An infinite trigonal-prismatic (1H) layer of GeSe₂, with a cell of 6.7 bohr and model ions

The sheet has two axes of 6.7 bohr at 120°, and each cell holds Ge at (0, 0, 0) and Se at (1/3, 2/3, 2.85), (1/3, 2/3, −2.85), given as two fractions of those axes and a height z in bohr. The atoms are clamped model ions, with Z = 4, r_c = 0.95 for Ge, and Z = 6, r_c = 0.85 for Se. They repel as point charges, and attract an electron by −Z[erf(2r/r_c + 2) + erf(2r/r_c − 2)]/2r. Electrons, N = 16 per cell, move in all of three-dimensional space with kinetic energy p²/2 and repulsion 1/r (atomic units). Bound the ground-state energy per cell, e, in the limit of large periodic supercells.

Bounds are rounded outwards (lower ones down, upper ones up). Gaps and percentages come from the printed numbers.

From below. Replace the repulsion by erf(r/s)/r with s = 1.5, which is smaller and has a positive Fourier transform. Its energy then lies above its tangent at any reference charge (Onsager). Neutralize each ion by Gaussian clouds ∝ exp(−r²/w²), with the charges Ge 2.2 (w = 2.1) + 1.8 (w = 2.3); Se 3.4 (w = 1.8) + 2.6 (w = 1.7). The electrons become independent, and a cloud of charge q adds q erf(r/√(w² + s²))/r to its ion's potential, which makes it short-ranged:

r | 0.4 | 0.9 | 2 | 3 | 4
Ge | 1.2 | −0.32 | −0.57 | −0.15 | −0.033
Se | 1.9 | −0.98 | −0.66 | −0.13 | −0.022

The constants per cell are −N/(s√π) = −6.018 for the electrons' self-energy, −16.622 for the clouds', and 1.108 from the leftover repulsions Σqq′ erfc(d/√(w² + w′² + s²))/d between sites at distance d. They come from these pairs, at unrounded d:

pair | d | number per cell | energy
Ge–Se | 4.805 | 6 | 0.988
Se–Se | 5.700 | 1 | 0.035
Ge–Ge | 6.700 | 3 | 0.043
Se–Se | 6.700 | 6 | 0.036
Ge–Se | 8.245 | 6 | 0.005
others | – | – | 0.0005

Neumann walls can only lower the levels, so cut space at a centred slab of thickness 16. Outside it the potential exceeds −0.0020, so nothing there lies below the Fermi level, −0.0970. Each screened ion's potential is negative from the walls on, so adding its mirror images lowers the potential inside and makes it periodic. Those bands are certified with 1871 cosine and plane waves, where a Schur complement for the others costs 0.0071, and on 100 k-points, where concavity in k costs 0.031. With both allowances they sum to at least −5.122, and the occupied ones, with all but the farthest waves' part of that complement, are:

band | parity | near k = 0 | sampled range | electrons | energy
1 | even in z | −0.675 | −0.675 to −0.617 | 2 | −1.277
2 | odd in z | −0.609 | −0.609 to −0.570 | 2 | −1.167
3 | even in z | −0.347 | −0.415 to −0.347 | 2 | −0.773
4 | even in z | −0.148 | −0.282 to −0.148 | 2 | −0.502
5 | odd in z | −0.152 | −0.265 to −0.151 | 2 | −0.450
6 | even in z | −0.148 | −0.244 to −0.148 | 2 | −0.419
7 | odd in z | −0.090 | −0.192 to −0.090 | 1.98 | −0.284
8 | odd in z | −0.090 | −0.120 to −0.090 | 1.85 | −0.199
9 | even in z | −0.110 | −0.110 to −0.046 | 0.17 | −0.018
The energies total −5.089. Concavity, the farthest waves and rounding take off another 0.033.

From above. Take Bloch orbitals that vanish on the walls (1780 waves, periodic parts frozen around each of 25 k-points). Confining the electric field to the slab can only raise its energy (Thomson), which bounds the electrostatics by an Ewald sum over mirror images, whose cores only repel. The freezing damps exchange at separation r by no more than a factor 1 − (r/15)², and what lies beyond is negative and dropped.

trial state | kinetic | ions and Hartree ≤ | exchange ≤ | e ≤ | time
unpolarized | 7.623 | −25.065 | −4.525 | −21.96 | 28 s

The lower bound depends on the clouds as follows, each with its own s. The sums list the three constants in the order above, and gaps are relative to the trial state's exchange energy.

clouds | s | constants + bands | e ≥ | gap to −21.96, over 4.525 | time
points (w = 0) | 2.3 | −3.925 − 21.586 + 0.098 − 4.189 | −29.61 | 169% | 6 s
Ge 4 (w = 2.2); Se 6 (w = 1.8) | 1.5 | −6.018 − 16.362 + 1.167 − 5.445 | −26.66 | 104% | 7 s
Ge 2.2 (w = 2.1) + 1.8 (w = 2.3); Se 3.4 (w = 1.8) + 2.6 (w = 1.7) | 1.5 | −6.018 − 16.622 + 1.108 − 5.122 | −26.66 | 104% | 6 s

At fixed clouds, s trades two losses, measured here in the best trial state: the dropped repulsion erfc(r/s)/r, mirror images included, and the energy of the density's fluctuations about its mean.

s | dropped repulsion | fluctuations | constants + bands | e ≥
0.68 | 0.375 | 9.07 | −13.275 − 18.622 + 0.606 − 1.338 | −32.63
1 | 0.826 | 5.12 | −9.027 − 17.945 + 0.742 − 2.202 | −28.44
1.5 | 1.91 | 2.61 | −6.018 − 16.622 + 1.108 − 5.122 | −26.66
1.9 | 3.08 | 1.71 | −4.751 − 15.473 + 1.576 − 8.425 | −27.08
2.2 | 4.14 | 1.30 | −4.103 − 14.617 + 2.057 − 11.208 | −27.88

The walls can also be moved in. The spreads are the electrons' uncertified rms z.

slab | potential outside ≥ | e ≥ (Neumann) | spread | e ≤ (Dirichlet) | spread
12 | −0.105 | −26.81 | 2.88 | −21.77 | 2.74
14 | −0.017 | −26.68 | 2.84 | −21.93 | 2.80
16 | −0.0020 | −26.66 | 2.83 | −21.96 | 2.82

So −26.66 ≤ e ≤ −21.96, a gap of 0.294 per electron. Per cell it is 104% of the trial exchange energy and 21% of the upper bound's size. Narrowing the slab to 12 costs 0.15 below and 0.19 above. At s = 1.5 the two losses make up 40.6% and 55.5% of the gap, and the band sum's allowances 0.8%, which leaves 3.1% for the rest.